A particle in a convex pentagon

The vertices are A(0, 0), B(2, 0), C(3, 3), D(1, 3) and E(0, 1). Bound the lowest eigenvalue λ of the continuum −∇² with hard walls.

Bounds are rounded outwards (lower ones down, upper ones up), and mean energies are rounded up. Gaps and errors come from the printed bounds.

Each side has a linear function d that vanishes on it, and a point's distance from it is d/|∇d|.

side | function | length | value at (3/2, 3/2) | length/distance
AB | d₁ = y | 2 | 3/2 | 4/3
BC | d₂ = y + 6 − 3x | √10 | 3 | 10/3
CD | d₃ = 3 − y | 2 | 3/2 | 4/3
DE | d₄ = 2x + 1 − y | √5 | 5/2 | 2
EA | d₅ = x | 1 | 3/2 | 2/3

The area is S = 6.5, the perimeter P = 10.398, and the last column adds up to Q = 8.6667. As d₁ + 2d₂ + 3d₄ = 15, the inradius is R ≤ 15/(1 + 2√10 + 3√5) ≤ 1.069. With j = 2.4048255… the first zero of J₀, the classical inequalities for convex regions give:

name | inequality | bound
Hersch | λ ≥ (π/2R)² | 2.159
Makai | λ ≥ (πP/4S)² | 1.578
Faber–Krahn | λ ≥ πj²/S | 2.795
Pólya–Szegő | λ ≤ j²Q/2S | 3.856
Pólya | λ ≤ (πP/2S)² | 6.315

Next, |∇ψ|² = (1/10)(∂xψ + 3∂yψ)² + (1/10)(3∂xψ − ∂yψ)². The longest chords in these directions are 1×(1, 3) (between D and A) and (7/10)×(3, −1) (between E and (21/10, 3/10)). On a chord t×v, the squared derivative along v costs at least π²/t², so λ ≥ π²(1/10 + 10/49) ≥ 3.001.

Barta's bound is the infimum of −∇²φ/φ for a positive φ. With φ = d₁^0.7 d₂^0.8 d₃^0.6 d₄^0.7 d₅^0.3 that ratio is

0.21/d₁² + 1.6/d₂² + 0.24/d₃² + 1.05/d₄² + 0.21/d₅² − 1.12/(d₁d₂) + 0.84/(d₁d₃) + 0.98/(d₁d₄) + 0.96/(d₂d₃) + 7.84/(d₂d₄) + 1.44/(d₂d₅) − 0.84/(d₃d₄) − 0.84/(d₄d₅).

Exact Bernstein coefficients on 15 triangles show it to be at least 2.1. At (1.3, 1.5), where d = (1.5, 3.6, 1.5, 2.1, 1.3), it is 2.111. This bound is below Faber–Krahn's.

Crouzeix–Raviart elements prove λ₂ ≥ 6.27, so Temple's bound is mean − variance/(6.27 − mean). The trial states are d₁d₂d₃d₄d₅ times a polynomial. The mean energy and variance below belong to the polynomial that is best for Temple, and Rayleigh's upper bound has its own.

degree | terms | mean | variance | Temple | Rayleigh | gap/Rayleigh | time
0 | 1 | 3.965 | 9.05 | 0.038 | 3.965 | 99% | 6 ms
1 | 3 | 3.437 | 2.45 | 2.572 | 3.405 | 24% | 8 ms
2 | 6 | 3.468 | 1.925 | 2.780 | 3.352 | 17% | 9 ms
4 | 15 | 3.798 | 1.65 | 3.130 | 3.329 | 6.0% | 20 ms
6 | 28 | 3.850 | 1.572 | 3.200 | 3.322 | 3.7% | 30 ms
8 | 45 | 3.859 | 1.498 | 3.237 | 3.3200 | 2.5% | 40 ms

Lehmann–Goerisch with 536 quintic finite-element functions gives 3.318350 ≤ λ ≤ 3.318352. Measured from the latter, Temple's error at degree 8 is about 49 times Rayleigh's. At E, with 153.4°, ψ grows as r^1.17, but these polynomials as r².